Proving Temple's hypothesis for ¹Σ⁺, ³Σ⁺ and ³Π in He₂H₂⁴⁺ (line with spacings R, 3R/2 and R, R = 1.5 bohr)

Two electrons move in the continuum around fixed nuclei: He(1), H(1), He(2) and H(2) lie on a line in that order, with spacings R, 3R/2 and R, where R = 1.5. In atomic units Ĥ = h₁ + h₂ + 1/r₁₂, with h = −∇²/2 − 2/r_He(1) − 1/r_H(1) − 2/r_He(2) − 1/r_H(2). Energies omit the nuclear repulsion, 2·2/1.5 + 2/2.25 + 1/3.75 + 4/3.75 + 2/5.25 ≈ 5.270. The point group is C∞v, of whose rotations about the z axis only multiples of 45° are used to sort the states. In each of the sectors ¹Σ⁺ (totally symmetric), ³Σ⁺ and ³Π (transforming like x), the levels are E₀ ≤ E₁ ≤ …, with each multiplet counted once. How much repulsion must a bound on E₁ keep for Temple's inequality to bound E₀?

Bounds are rounded outwards (lower ones and ρ down, upper ones up). Gaps and widths come from the printed numbers, and the gaps are rounded up.

For a normalized ψ of K symmetrized correlated Gaussians, λ = ⟨Ĥ⟩ is an upper bound and r = (Ĥ − λ)ψ is the residual. If λ < ρ ≤ E₁, then (Ĥ − E₀)(Ĥ − ρ) ≥ 0, which gives Temple's E₀ ≥ λ − ‖r‖²/(ρ − λ). Even with half its kinetic energy, h is certified to stay above −6.9. So with T the electrons' kinetic energy and any s > 0, Ĥ + c ≥ (T + s)/2 for c = 13.8 + s/2. Dividing the product by Ĥ + c discounts the residual's short wavelengths, and gives the weighted bound E₀ ≥ λ − μ(ρ + c)/(ρ − λ) for a certified μ ≥ 2⟨r|(T + s)⁻¹|r⟩. Both norms are rounded up far enough to cover the rounding of λ.

The states of h below −0.85 are counted by the eigenvalues above 1 of its Birman–Schwinger kernel. Expanding that in 2024 Sturmians, with a bound on the rest, shows that eigenvalue number 27 is at most 0.986, so there are only 26: 10×σ + 5×π + 2×δ + φ. Gaussian orbitals |i⟩ approximate those, and 5×σ + 3×π more, marked °, allow for correlation. Bounds on their residuals prove h ≥ Σ eᵢ|i⟩⟨i| − 0.85(1 − P), where P projects on all 37. These are the main ones used below, with their radius about the centre of charge, their mean inverse distance from each kind of centre (which shows where they sit) and their e:

orbital | √⟨r²⟩ | ⟨1/r_He(1)⟩ | ⟨1/r_H(1)⟩ | ⟨1/r_He(2)⟩ | ⟨1/r_H(2)⟩ | e
1σ | 1.65 | 0.29 | 0.46 | 1.96 | 0.68 | −3.660
2σ | 2.31 | 1.85 | 0.80 | 0.33 | 0.21 | −3.465
3σ | 1.76 | 0.74 | 1.09 | 0.53 | 0.38 | −2.494
4σ | 2.85 | 0.30 | 0.42 | 0.76 | 1.13 | −2.051
1π | 2.2 | 0.38 | 0.51 | 0.54 | 0.36 | −1.890
2π | 2.7 | 0.48 | 0.47 | 0.45 | 0.35 | −1.648
5σ | 2.8 | 0.40 | 0.55 | 0.50 | 0.32 | −1.588
6σ | 3.3 | 0.55 | 0.40 | 0.38 | 0.26 | −1.394
7σ | 3.4 | 0.45 | 0.45 | 0.38 | 0.33 | −1.274
3π | 3.2 | 0.38 | 0.39 | 0.38 | 0.37 | −1.231
12σ° | 3.1 | 0.56 | 0.61 | 0.63 | 0.38 | −0.637

Without repulsion a configuration has its bare energy, the sum of its e. A state with an electron outside P is only known to lie above −3.660 − 0.85 = −4.510, a ceiling on every bound from these orbitals. Bazley's projection restores part of the repulsion: by Cauchy–Schwarz, 1/r₁₂ is at least the operator that is (Q r₁₂ Q)⁻¹ on a set Q of configurations and 0 elsewhere, so that replacement lowers every level. A bound is set either by an eigenvalue of the matrix inside Q or by something left outside. Q starts from the lowest two configurations. Each later step adds the lowest one outside if that holds the bound down, and otherwise the one that gains most at that step. The first few give a certificate: with their bare energies D on a diagonal and a rounded matrix M ≥ Q r₁₂ Q, completing squares in D + M⁻¹ − x leaves as many negative ones as there are eigenvalues below x. That is done with the exact M⁻¹ and shown rounded, without terms under 0.0005, and rounding M and x can leave it a little below the table's row for the same configurations. The conclusions use each table's last row, and not these short certificates. Each table also shows how far below λ the two bounds on E₀ fall with that ρ, rounded up.

¹Σ⁺ has 15·16/2 (σ⊗σ) + 8·9/2 (π⊗π) + 2·3/2 (δ⊗δ) + 1·2/2 (φ⊗φ) = 160 configurations. With K = 256 (30 s), λ = −6.831797, ‖r‖² = 0.132, s = 2, c = 14.8 and μ = 6.97×10⁻⁶.

added to Q | its bare energy | ρ set by | ρ | ρ − λ | Temple gap | weighted gap
nothing |  | 1σ 2σ | −7.125 | −0.293203 | no bound | no bound
(1σ)² | −3.660 − 3.660 = −7.320 | (2σ)² | −6.930 | −0.098203 | no bound | no bound
1σ 2σ | −3.660 − 3.465 = −7.125 | Q's matrix | −6.853 | −0.021203 | no bound | no bound
(2σ)² | −3.465 − 3.465 = −6.930 | Q's matrix | −6.401 | 0.430797 | 0.307 | 0.000136
1σ 4σ | −3.660 − 2.051 = −5.711 | Q's matrix | −6.382 | 0.449797 | 0.294 | 0.000131
1σ 5σ | −3.660 − 1.588 = −5.248 | Q's matrix | −6.374 | 0.457797 | 0.289 | 0.000129
1σ 6σ | −3.660 − 1.394 = −5.054 | Q's matrix | −6.369 | 0.462797 | 0.286 | 0.000127
all 160 |  | Q's matrix | −6.293 | 0.538797 | 0.245 | 0.000111

In this order it takes three configurations to lift ρ above λ. For the first three, with x = −6.403:

rows of M | rows of M⁻¹, to four decimals | diagonal of D + M⁻¹ − x
1.179  −0.435  0.088 | 0.8898  0.1084  −0.0218 | −0.0272
−0.435  3.476  −0.468 | 0.1084  0.3160  0.1095 | −0.4060
0.088  −0.468  1.263 | −0.0218  0.1095  0.8339 | 0.3069

The quadratic form is about −0.406(v₂ − 0.267v₁ − 0.270v₃)² + 0.336(v₃ + 0.022v₁)² + 0.0016v₁². Outside Q nothing is below 1σ 3σ at −6.154, so E₁ ≥ −6.403, against the table's −6.401.

³Σ⁺ has 15·14/2 (σ⊗σ) + 8·7/2 (π⊗π) + 2·1/2 (δ⊗δ) = 134 configurations. With K = 256 (26 s), λ = −6.8285507, ‖r‖² = 0.123, s = 5, c = 16.3 and μ = 4.17×10⁻⁶.

added to Q | its bare energy | ρ set by | ρ | ρ − λ | Temple gap | weighted gap
nothing |  | 1σ 3σ | −6.154 | 0.6745507 | 0.183 | 0.0000628
1σ 2σ | −3.660 − 3.465 = −7.125 | 1σ 3σ | −6.154 | 0.6745507 | 0.183 | 0.0000628
1σ 3σ | −3.660 − 2.494 = −6.154 | 2σ 3σ | −5.959 | 0.8695507 | 0.142 | 0.0000496
2σ 3σ | −3.465 − 2.494 = −5.959 | Q's matrix | −5.753 | 1.0755507 | 0.115 | 0.0000409
1σ 7σ | −3.660 − 1.274 = −4.934 | Q's matrix | −5.745 | 1.0835507 | 0.114 | 0.0000407
3σ 4σ | −2.494 − 2.051 = −4.545 | Q's matrix | −5.739 | 1.0895507 | 0.113 | 0.0000405
1σ 12σ° | −3.660 − 0.637 = −4.297 | Q's matrix | −5.737 | 1.0915507 | 0.113 | 0.0000404
all 134 |  | Q's matrix | −5.723 | 1.1055507 | 0.112 | 0.0000399

Dropping the repulsion already gives ρ > λ. For the first three, with x = −5.755:

rows of M | rows of M⁻¹, to four decimals | diagonal of D + M⁻¹ − x
3.66  −0.42  −0.41 | 0.2836  0.0449  0.0470 | −1.0864
−0.42  2.56  0.09 | 0.0449  0.3982  −0.0073 | −0.0008
−0.41  0.09  2.39 | 0.0470  −0.0073  0.4267 | 0.2227

The quadratic form is about −1.086(v₁ − 0.041v₂ − 0.043v₃)² + 0.225(v₃ − 0.024v₂)² + 0.0010v₂². Outside Q nothing is below 1σ 4σ at −5.711, so E₁ ≥ −5.755, against the table's −5.753.

³Π has 15·8 (σ⊗π) + 8·2 (π⊗δ) + 2·1 (δ⊗φ) = 138 configurations. With K = 256 (55 s), λ = −5.14310, ‖r‖² = 0.0965, s = 5, c = 16.3 and μ = 3.75×10⁻⁵. This ψ also reaches ³Φ, which Bazley's bound puts above −4.510.

added to Q | its bare energy | ρ set by | ρ | ρ − λ | Temple gap | weighted gap
nothing |  | 2σ 1π | −5.355 | −0.21190 | no bound | no bound
1σ 1π | −3.660 − 1.890 = −5.550 | 1σ 2π | −5.308 | −0.16490 | no bound | no bound
2σ 1π | −3.465 − 1.890 = −5.355 | Q's matrix | −5.156 | −0.01290 | no bound | no bound
1σ 2π | −3.660 − 1.648 = −5.308 | 2σ 2π | −5.113 | 0.03010 | 3.21 | 0.01394
2σ 2π | −3.465 − 1.648 = −5.113 | Q's matrix | −5.044 | 0.09910 | 0.974 | 0.00426
2σ 3π | −3.465 − 1.231 = −4.696 | Q's matrix | −5.042 | 0.10110 | 0.955 | 0.00418
3σ 2π | −2.494 − 1.648 = −4.142 | Q's matrix | −5.040 | 0.10310 | 0.936 | 0.00410
all 138 |  | Q's matrix | −5.032 | 0.11110 | 0.869 | 0.00381

In this order it takes three configurations to lift ρ above λ. For the first three, with x = −5.039:

rows of M | rows of M⁻¹, to four decimals | diagonal of D + M⁻¹ − x
2.54  −0.08  −0.65 | 0.4170  0.0156  0.0892 | −0.0940
−0.08  3.12  −0.17 | 0.0156  0.3221  0.0211 | 0.0061
−0.65  −0.17  3.07 | 0.0892  0.0211  0.3458 | 0.0768

The quadratic form is about −0.0940(v₁ − 0.165v₂ − 0.948v₃)² + 0.161(v₃ + 0.222v₂)² + 0.0007v₂². Outside Q nothing is below 2σ 2π at −5.113, so E₁ ≥ −5.113.

Below, E₀ is enclosed by λ and the smallest gap. Separate Ritz calculations bound E₁ from above. The width of E₀'s enclosure is given relative to the ionization energy (the ion's ground energy, from a separate trial function, less this level's upper bound: −3.656 + 6.831 = 3.175 for ¹Σ⁺, −3.656 + 6.828 = 3.172 for ³Σ⁺, −3.656 + 5.143 = 1.487 for ³Π).

sector | leading configurations of E₀ → E₁ (uncertified) | E₀ | width | E₁ | E₁ − E₀
¹Σ⁺ | 1σ 2σ (91%) → (1σ)² (85%) | [−6.831908, −6.831797] | 0.0035% | [−6.293, −6.208] | [0.538, 0.624]
³Σ⁺ | 1σ 2σ (over 99%) → 1σ 3σ (97%) | [−6.8285906, −6.8285507] | 0.0013% | [−5.723, −5.709] | [1.105, 1.120]
³Π | 1σ 1π (79%) → 2σ 1π (84%) | [−5.14691, −5.14310] | 0.26% | [−5.032, −5.021] | [0.111, 0.126]

The second Ritz value of ψ's Gaussians, −5.707 in ³Σ⁺ and −5.008 in ³Π, is above E₁ and would be a false ρ. The lowest triplet is ³Σ⁺, as the same methods give ³Π ≥ −5.14691, ³Δ ≥ −4.600 and at least −4.510 in every other sector.